Free energy of the Ashkin–Teller model on the sodalite net

The infinite sodalite net has sites A to F in each cell (x,y,z). The bonds are A–B, A–C, A–D(1,0,0), A–E(0,0,−1), B–C(0,1,0), B–D, B–F(0,0,−1), C–E, C–F(1,0,0), D–E(0,1,0), D–F, E–F and their translates, where a bare letter means cell 0. Each site has an arrow at 0, 1, 2 or 3 right angles. δᵢⱼ is 1 for parallel arrows, oᵢⱼ is 1 for opposite ones, and both are otherwise 0. The Boltzmann weight has a factor (10/11)^δᵢⱼ · (3/2)^oᵢⱼ for each bond. Z sums these weights on a box of N sites with free boundaries. Bound p = lim (ln Z)/N, which is −βf per site.

Bounds are rounded outwards (lower ones down, upper ones up), and the gaps between them come from the printed numbers.

The best product state found is uniform. By Gibbs–Bogoliubov, p is at least any state's entropy plus its mean log weight, here ln 4 + (1/2) ln(10/11) + (1/2) ln(3/2), so p ≥ 1.5413.

Order the sites by z, then y, then x, then letter, and write the weight as a product of one factor W per site, which depends on that site and on a few earlier ones, its shield. Summing over the last site turns its W into a number R(shield), and so on backwards, so each site multiplies Z by between min R and max R. Moving a positive factor from some sites in one W to their translates in another leaves p unchanged, and can make R more even. Each site is numbered 0, and its shield 1, 2, … is the first k of its list, but always includes those before the semicolon, with which it interacts.
A: E(0,0,−1); B(0,−1,0), F(0,0,−1), F(1,0,−1), A(−1,0,0), D(0,−1,0), D(1,−1,0)
B: A, F(0,0,−1); A(−1,0,0), E(0,1,−1), C(−1,0,0), F(0,1,−1), D(0,−1,0)
C: A, B(0,−1,0); D(0,−1,0), D(1,−1,0), C(−1,0,0), B(1,−1,0), F(1,0,−1)
D: B, A(−1,0,0); C(−1,0,0), C, D(0,−1,0), B(−1,0,0), E(0,1,−1)
E: C, D(0,−1,0); D, C(−1,0,0), F(0,−1,0), E(−1,0,0), E(0,−1,0)
F: E, D, C(−1,0,0); E(−1,0,0), F(−1,0,0), F(0,−1,0), F(−1,−1,0)
Shield states are listed up to rotations and reflections of all the spins together.

With nothing moved, only the sites that interact with site 0 matter.
A: W = (10/11)^δ₀₁ · (3/2)^o₀₁, and R = 10/11 + 2 + 3/2 = 97/22 always.
B: W = (10/11)^(δ₀₁ + δ₀₂) · (3/2)^(o₀₁ + o₀₂), so R(00) = 100/121 + 2 + 9/4 = 2457/484, R(01) = 2×10/11 + 2×3/2 = 53/11, R(02) = 2×15/11 + 2 = 52/11.
C: W = (10/11)^(δ₀₁ + δ₀₂) · (3/2)^(o₀₁ + o₀₂), so R(00) = 100/121 + 2 + 9/4 = 2457/484, R(01) = 2×10/11 + 2×3/2 = 53/11, R(02) = 2×15/11 + 2 = 52/11.
D: W = (10/11)^(δ₀₁ + δ₀₂) · (3/2)^(o₀₁ + o₀₂), so R(00) = 100/121 + 2 + 9/4 = 2457/484, R(01) = 2×10/11 + 2×3/2 = 53/11, R(02) = 2×15/11 + 2 = 52/11.
E: W = (10/11)^(δ₀₁ + δ₀₂) · (3/2)^(o₀₁ + o₀₂), so R(00) = 100/121 + 2 + 9/4 = 2457/484, R(01) = 2×10/11 + 2×3/2 = 53/11, R(02) = 2×15/11 + 2 = 52/11.
F: W = (10/11)^(δ₀₁ + δ₀₂ + δ₀₃) · (3/2)^(o₀₁ + o₀₂ + o₀₃), so R(000) = 0.751 + 2 + 3.375 = 6.126, R(001) = R(010) = R(011) = 0.8264 + 0.9091 + 2.2500 + 1.5000 ≈ 5.486, R(002) = R(020) = R(022) = 1.240 + 2 + 2.045 = 5.285, R(012) = R(013) = R(021) = 2×1.3636 + 0.9091 + 1.5000 ≈ 5.136.
Hence, rounding outwards, 97/22 × 52/11 × 52/11 × 52/11 × 52/11 × 5.136 ≤ e^(6p) ≤ 97/22 × 2457/484 × 2457/484 × 2457/484 × 2457/484 × 6.127, and 1.555 ≤ p ≤ 1.633.

At k = 2, move factors from 1,2 of C to 0,2 of A.
A: W = (10/11)^δ₀₁ · (3/2)^o₀₁ · (12/11)^δ₀₂, so R(00) = 120/121 + 2 + 3/2 = 1087/242, R(01) = 10/11 + 12/11 + 3/2 + 1 = 9/2, R(02) = 10/11 + 2 + 18/11 = 50/11.
B: W = (10/11)^(δ₀₁ + δ₀₂) · (3/2)^(o₀₁ + o₀₂), so R(00) = 100/121 + 2 + 9/4 = 2457/484, R(01) = 2×10/11 + 2×3/2 = 53/11, R(02) = 2×15/11 + 2 = 52/11.
C: W = (10/11)^(δ₀₁ + δ₀₂) · (3/2)^(o₀₁ + o₀₂) · (11/12)^δ₁₂, so R(00) = 25/33 + 2×11/12 + 33/16 = 819/176, R(01) = 2×10/11 + 2×3/2 = 53/11, R(02) = 2×15/11 + 2 = 52/11.
D: W = (10/11)^(δ₀₁ + δ₀₂) · (3/2)^(o₀₁ + o₀₂), so R(00) = 100/121 + 2 + 9/4 = 2457/484, R(01) = 2×10/11 + 2×3/2 = 53/11, R(02) = 2×15/11 + 2 = 52/11.
E: W = (10/11)^(δ₀₁ + δ₀₂) · (3/2)^(o₀₁ + o₀₂), so R(00) = 100/121 + 2 + 9/4 = 2457/484, R(01) = 2×10/11 + 2×3/2 = 53/11, R(02) = 2×15/11 + 2 = 52/11.
F: W = (10/11)^(δ₀₁ + δ₀₂ + δ₀₃) · (3/2)^(o₀₁ + o₀₂ + o₀₃), so R(000) = 0.751 + 2 + 3.375 = 6.126, R(001) = R(010) = R(011) = 0.8264 + 0.9091 + 2.2500 + 1.5000 ≈ 5.486, R(002) = R(020) = R(022) = 1.240 + 2 + 2.045 = 5.285, R(012) = R(013) = R(021) = 2×1.3636 + 0.9091 + 1.5000 ≈ 5.136.
Hence, rounding outwards, 1087/242 × 52/11 × 819/176 × 52/11 × 52/11 × 5.136 ≤ e^(6p) ≤ 50/11 × 2457/484 × 53/11 × 2457/484 × 2457/484 × 6.127, and 1.556 ≤ p ≤ 1.629.

Next, arbitrary moved factors are optimized for each side separately, the lower one by a local search. The upper bound is then the Markov entropy decomposition, which replaces the entropy per site by that of a site given its shield. Gaps are relative to Δ = p − 1.5414, the gain over uniformly random states, which is 0.0401 at the midpoint of the best bounds.
k | shield states | p ≥ | p ≤ | gap/Δ | time
1 | 23 | 1.555 | 1.633 | 195% | 0.07 s
2 | 25 | 1.559 | 1.627 | 170% | 0.08 s
3 | 60 | 1.574 | 1.594 | 50% | 0.1 s
4 | 216 | 1.5780 | 1.5867 | 22% | 0.2 s
5 | 816 | 1.5800 | 1.5834 | 8.5% | 0.4 s
6 | 3,168 | 1.5807 | 1.5825 | 4.5% | 2 s
7 | 12,480 | 1.5808 | 1.5822 | 3.5% | 9 s

The Bethe approximation, 1.5810, is not excluded by the bounds. At k = 4, the upper bound is 1.633 with nothing moved, no better with one-site factors, 1.5872 with pairs and 1.5867 with triples, as with all factors.

The local distribution that attains the k = 7 upper bound has, uncertified, ⟨δᵢⱼ⟩ = 0.203 and ⟨oᵢⱼ⟩ = 0.345, against 0.250 and 0.250 in the product state. With the weight (3/2)^(oᵢⱼ) changed to w^(oᵢⱼ), w = 15/11 gives p ≤ 1.5187 and w = 33/20 gives p ≤ 1.6506. As p is convex in ln w, with slope 2⟨oᵢⱼ⟩, chords to p ≥ 1.5808 prove 0.325 ≤ ⟨oᵢⱼ⟩ ≤ 0.367, averaged over bonds.